The magnetization curve of a spin-½ Heisenberg strip with four sites, one triangle, one square and one pendant spin per cell

Each cell n ∈ ℤ has spins aₙ, bₙ, cₙ and dₙ of length ½ (ħ = 1), and

H = H₀ − h Sᶻ_total, with H₀ = Σₙ [aₙ·bₙ + aₙ·cₙ + cₙ·aₙ₊₁ + aₙ·aₙ₊₁ + cₙ·dₙ + dₙ·cₙ₊₁].

Bound M, the ground state's Sᶻ per cell, for h ≥ 0.

Bounds on energies, M and h are rounded outwards (lower ones down, upper ones up). Widths come from the printed bounds.

Let e(h) be the ground-state energy per cell. At h = 3.3, the translates of

K = a₂·b₂ + a₂·c₂ + c₂·a₃ + a₂·a₃ + c₂·d₂ + d₁·c₂ − 2 aᶻ₂ − 1.3 aᶻ₃ − 3.3 bᶻ₂ − 3.3 cᶻ₂ − 1.65 dᶻ₁ − 1.65 dᶻ₂

add up to H. The lowest sectors of K begin at −3.160 for total Sᶻ = 0 (20 states), −4.437 for 1 (15), −5.249 for 2 (6) and −5.1 for 3 (1). So e(3.3) ≥ −5.249.

Below, L ≤ e comes in the same way from clusters of up to ten spins, with the best added operator that cancels between translates. These are separate certificates, which are not printed, and L(3.3) = −5.195 improves on the bound from K. A matrix-product state with ⟨H₀⟩ ≤ ε and magnetization m (both rounded safely) gives e ≤ U = ε − hm, rounded up. Reversing all spins shows that M ≥ 0 for h > 0. A ground state at h is a trial state at h′, so (h′ − h)M ≤ U(h) − L(h′), and the best h′ on each side gives the last column. A cluster certificate proves M = 2 for h > 3.582.

h | ε | m | U | L | proved M
0 | −1.9013 | 0 | −1.9013 | −1.954 | within ±0.20
0.3 | −1.8864 | 0.095 | −1.9149 | −1.968 | 0 to 0.35
0.6 | −1.8251 | 0.228 | −1.9619 | −2.017 | 0.01 to 0.70
0.9 | −1.5084 | 0.654 | −2.097 | −2.17 | 0.26 to 0.95
1.2 | −1.2262 | 0.9096 | −2.3177 | −2.39 | 0.50 to 1.09
1.5 | −1.1169 | 1 | −2.6169 | −2.663 | 0.75 to 1.18
1.8 | −0.8916 | 1.1279 | −2.9218 | −2.969 | 0.88 to 1.43
2.1 | −0.492 | 1.3333 | −3.2919 | −3.348 | 1.07 to 1.55
2.4 | −0.1201 | 1.5 | −3.7201 | −3.779 | 1.25 to 1.63
2.7 | −0.1201 | 1.5 | −4.1701 | −4.22 | 1.37 to 1.70
3 | 0.2876 | 1.6422 | −4.639 | −4.696 | 1.43 to 1.77
3.3 | 0.6312 | 1.7512 | −5.1477 | −5.195 | 1.54 to 1.85
3.6 | 1.5 | 2 | −5.7 | −5.7 | 2

The trial states stay at m ≈ 3/2 (3/4 of saturation) from h = 2.4 to 2.7, but with U − L up to 0.0589 there, M is held only loosely. The trial state at h = 2.4 has, averaged over n, ⟨aᶻₙ⟩ = 0.161, ⟨bᶻₙ⟩ = 0.488, ⟨cᶻₙ⟩ = 0.372, ⟨dᶻₙ⟩ = 0.479, ⟨aₙ·bₙ⟩ = 0.012, ⟨aₙ·cₙ⟩ = −0.091, ⟨cₙ·aₙ₊₁⟩ = −0.091, ⟨aₙ·aₙ₊₁⟩ = −0.211, ⟨cₙ·dₙ⟩ = 0.131 and ⟨dₙ·cₙ₊₁⟩ = 0.131.

At h = 2.7, the rows 2.1 and 3.3 give (−3.348 + 4.1701)/0.6 ≤ M ≤ (−4.1701 + 5.195)/0.6 (other rows give the narrower interval in the table above). The interval from these two rows depends on the cluster (a run of sites in the order a₁, b₁, c₁, d₁, a₂, …) as follows. The row d₁…a₃ beats the −5.249 of K on the same cluster, because K has only simple weights and no other added operator.

best of up to three clusters of each length, by the sum of both L | L(2.1) | L(3.3) | M(2.7) | width, as a part of saturation | time
d₁…a₃ | −3.471 | −5.243 | 1.16 to 1.79 | 32% | 0.2 s
c₁…a₃ | −3.454 | −5.243 | 1.19 to 1.79 | 30% | 0.3 s
b₁…a₃ | −3.441 | −5.241 | 1.21 to 1.79 | 29% | 0.6 s
a₁…a₃ | −3.361 | −5.195 | 1.34 to 1.71 | 19% | 2 s
first table (up to 10 spins) | −3.348 | −5.195 | 1.37 to 1.71 | 17% | 7 s

The rounded table can't prove an exactly flat plateau, but it limits how wide one can be. A state of magnetization M has ⟨H₀⟩ ≥ L + hM for every row of the first table. To be a ground state it must lie at or below every trial energy, which is possible only between the fields listed here for chosen values of M.

M | ⟨H₀⟩ ≥ | lowest h | highest h
0 | −1.954 | 0 | (−1.8251 + 1.954)/0.228 ≤ 0.57
1 | −1.163 | (−1.163 + 1.5084)/(1 − 0.654) ≥ 0.99 | (−0.492 + 1.163)/(1.3333 − 1) ≤ 2.02
3/2 | −0.17 | (−0.17 + 0.8916)/(1.5 − 1.1279) ≥ 1.93 | (0.6312 + 0.17)/(1.7512 − 1.5) ≤ 3.19